A stack of four layers of electrons

Fermions with the Coulomb interaction fill parallel planes, each with density 1/(πr_s²) and a neutralizing background in that plane, with no tunnelling. In Hartree units, we bound the ground-state energy per particle, ε, for d = 0.5, 1 and 2.

Layer | Height z | Charge | r_s | Flavours | Principal masses
1 | 0 | −1 | 1 | 4 | 5, 20
2 | d | −1 | 0.8 | 2 | 2
3 | 2d | −1 | 0.8 | 2 | 5
4 | 3d | −1 | 1.5 | 2 | 2, 18

Bounds on ε are rounded outwards (lower ones down, upper ones up). Gaps and the trial's gain come from the printed numbers.

A layer with ν flavours has kinetic energy at least t = 1/(ν m r_s²), and its Fermi sea has the exchange energy −8/(3π√ν r_s), with m the masses' geometric mean and exchange reduced by the ellipse. From above, each layer is independently a sea, a polarized sea or a crystal (a polarized determinant of Gaussians on a triangular lattice). Let x be its share of the particles.

Layer | Share x | t | Exchange | Best state | Kinetic | Potential
1 | 144/658 | 0.02500 | −0.412 | crystal | 0.1794 | −0.9433
2 | 225/658 | 0.39062 | −0.750 | sea | 0.3906 | −0.7503
3 | 225/658 | 0.15625 | −0.750 | crystal | 0.3936 | −1.1459
4 | 64/658 | 0.03704 | −0.372 | crystal | 0.1555 | −0.6111
So Σxt = 0.1961 and ε ≤ −0.591.

From below (Onsager, Lieb–Narnhofer), smear each charge of layer i, and its background, over a ball of radius Rᵢ, and let zᵢⱼ be the layers' distances. By Newton's theorem that can only lower repulsion. The smeared energy is positive, once the self-energies 3x/(5R) are added. A sheet's potential is −2πn|z|, so unsmearing the backgrounds costs xᵢ⟨|zᵢⱼ + h − h′| − zᵢⱼ⟩/r_s,j² for each ordered pair of layers, h and h′ being heights in their balls. Within a layer that's 18xR/(35r_s²). For hollow shells 3/5 and 18/35 become 1/2 and 2/3.

d = 0.5 | 1 | 2 | 3 | 4
R | 0.76 | 0.64 | 0.67 | 0.85
R/r_s | 0.76 | 0.80 | 0.84 | 0.57
self-energy | 0.1728 | 0.3206 | 0.3062 | 0.0687
own background | 0.0855 | 0.1759 | 0.1841 | 0.0189
The overlap 2–3 (0.64 + 0.67 > 0.5) costs 0.0474, 1–2 (0.76 + 0.64 > 0.5) costs 0.0389, 3–4 (0.67 + 0.85 > 0.5) costs 0.0229, 1–3 (0.76 + 0.67 > 1) costs 0.0012 and 2–4 (0.64 + 0.85 > 1) costs 0.0009. The remaining overlap 1–4 costs less than 0.0001. So ε ≥ 0.1961 − 0.8683 − 0.4644 − 0.1114, which certifies −1.248.

d = 1 | 1 | 2 | 3 | 4
R | 0.95 | 0.78 | 0.8 | 1.14
R/r_s | 0.95 | 0.98 | 1.0 | 0.76
self-energy | 0.1382 | 0.2630 | 0.2565 | 0.0512
own background | 0.1069 | 0.2143 | 0.2198 | 0.0253
The overlap 1–2 (0.95 + 0.78 > 1) costs 0.0071, 3–4 (0.8 + 1.14 > 1) costs 0.0069 and 2–3 (0.78 + 0.8 > 1) costs 0.0052. So ε ≥ 0.1961 − 0.7089 − 0.5663 − 0.0192, which certifies −1.099.

d = 2 | 1 | 2 | 3 | 4
R | 1.08 | 0.86 | 0.86 | 1.59
R/r_s | 1.1 | 1.1 | 1.1 | 1.1
self-energy | 0.1216 | 0.2386 | 0.2386 | 0.0367
own background | 0.1216 | 0.2363 | 0.2363 | 0.0353
The overlap 3–4 costs less than 0.0001. So ε ≥ 0.1961 − 0.6355 − 0.6295 − 0.0001, which certifies −1.069.

ε ≥ | d = 0.5 | d = 1 | d = 2
equal shells | −1.324 (R = 0.55) | −1.160 (R = 0.67) | −1.136 (R = 0.75)
unequal shells | −1.314 | −1.148 | −1.119
unequal balls | −1.248 | −1.099 | −1.069
best gap/0.787, the trial's gain over Σxt | 83% | 65% | 61%